12 repelling beads joined by 12 springs

Classical beads a to l move in three dimensions. Each of the springs ab, bc, bd, bf, de, dk, dl, ef, ei, ej, fg, fh has the energy r²/2, and each of the 66 pairs of beads adds 1/r², r being their distance. Springs can cross. Enclose the lowest energy E₀.

Bounds are rounded outwards (lower ones down, upper ones up), the best c down, and energies in other dimensions up. Unless stated otherwise, gaps come from the printed bounds.

For any w > 0, 1/r² ≥ m(w) − wr²/2 with m = √(2w), and equality at w = 2/r⁴. Giving each pair a weight w leaves Σ m(w) plus a quadratic form in the positions, with the matrix Ω = L − L(w), where L is the springs' graph Laplacian and L(w) that of the weights. So Ω ⪰ 0 proves E₀ ≥ Σ m(w).

Equal weights. The degrees are 1, 4, 1, 4, 4, 4, 1, 1, 1, 1, 1, 1, and det(λ − L) = λ(λ − 1)⁴(λ − 3)(λ² − 5λ + 2)²(λ² − 7λ + 4). Its lowest nonzero root, 0.4384, must cover the eigenvalue 12w of L(w), so w = 0.03653 (rounded down) and E₀ ≥ 17.83.

Paths. There are 12, 22, 24, 8 pairs at graph distances D = 1, 2, 3, 4. Try w = c/D⁴. By Cauchy–Schwarz a pair's r² is at most D times the sum of r² along a shortest path, so it loads each spring there by c/D³, shared equally among such paths. The loads, divided by c, are
bd bf de ef: 1 + 5/8 + 8/27 + 4/64 = 1.9838
ab bc dk dl ei ej fg fh: 1 + 3/8 + 5/27 + 2/64 = 1.5914
Loads up to 1 keep Ω ⪰ 0, so c ≈ 0.5041. The unrounded c gives m ≈ 1.0041, 0.2510, 0.1116, 0.0628 and E₀ ≥ 20.75. Testing Ω directly allows c = 0.6423, for 23.42.

Free weights. E is convex in the Gram matrix of the beads, so its minimum in 11 dimensions is easy to find, and its unrounded distances give the best w, here rounded down.
pairs | D | r | w | m | r in 3D
ab bc dk dl ei ej fg fh | 1 | 1.388 | 0.539 | 1.03827 | 1.39
bd bf de ef | 1 | 1.541 | 0.354 | 0.84143 | 1.55
ac gh ij kl | 2 | 1.975 | 0.131 | 0.51186 | 1.93
ad af bg bh bk bl cd cf di dj eg eh ek el fi fj | 2 | 2.535 | 0.0484 | 0.31113 | 2.55
be df | 2 | 2.180 | 0.0885 | 0.42071 | 2.19
ae bi bj ce dg dh fk fl | 3 | 3.306 | 0.0167 | 0.18276 | 3.33
ag ah ak al cg ch ck cl gi gj hi hj ik il jk jl | 3 | 3.237 | 0.0182 | 0.19079 | 2.96–3.53
ai aj ci cj gk gl hk hl | 4 | 4.360 | 0.00553 | 0.10517 | 4.18–4.61
Ω has the diagonal 0.133, 1.899, 0.133, 1.899, 1.899, 1.899, 0.133, 0.133, 0.133, 0.133, 0.133, 0.133, and exact elimination finds only the positive pivots 0.133, 0.296, 0.003, 1.09, 1.67, 0.330, 0.001, 0.0007, 0.001, 0.0007, 0.0008. So E₀ ≥ 24.894. Weights of 14 digits (0.01 s) give 24.908, and with the best of 150 descents in 3D,
24.908 ≤ E₀ ≤ 24.964.

Relative to the upper bound, the gap is 29% with equal weights, 17% with paths, 6.2% with the best c and 0.22% with free weights. The relaxed optimum spans 6 dimensions (numerically), with Σx² = 19.4, 19.4, 1.95, 1.95, 1.95, 1.95 along its principal axes. The trial has Σx² = 19.9, 19.9, 7.44. Of the gap, from unrounded values, 0.7% is the quadratic form Ω, and the tangents lose 99.3%, led by the rows of ag (87.1%), ai (7.2%) and ac (4.1%). The best energies found in 1D (50.016) and in 2D (25.780) obey the same bound.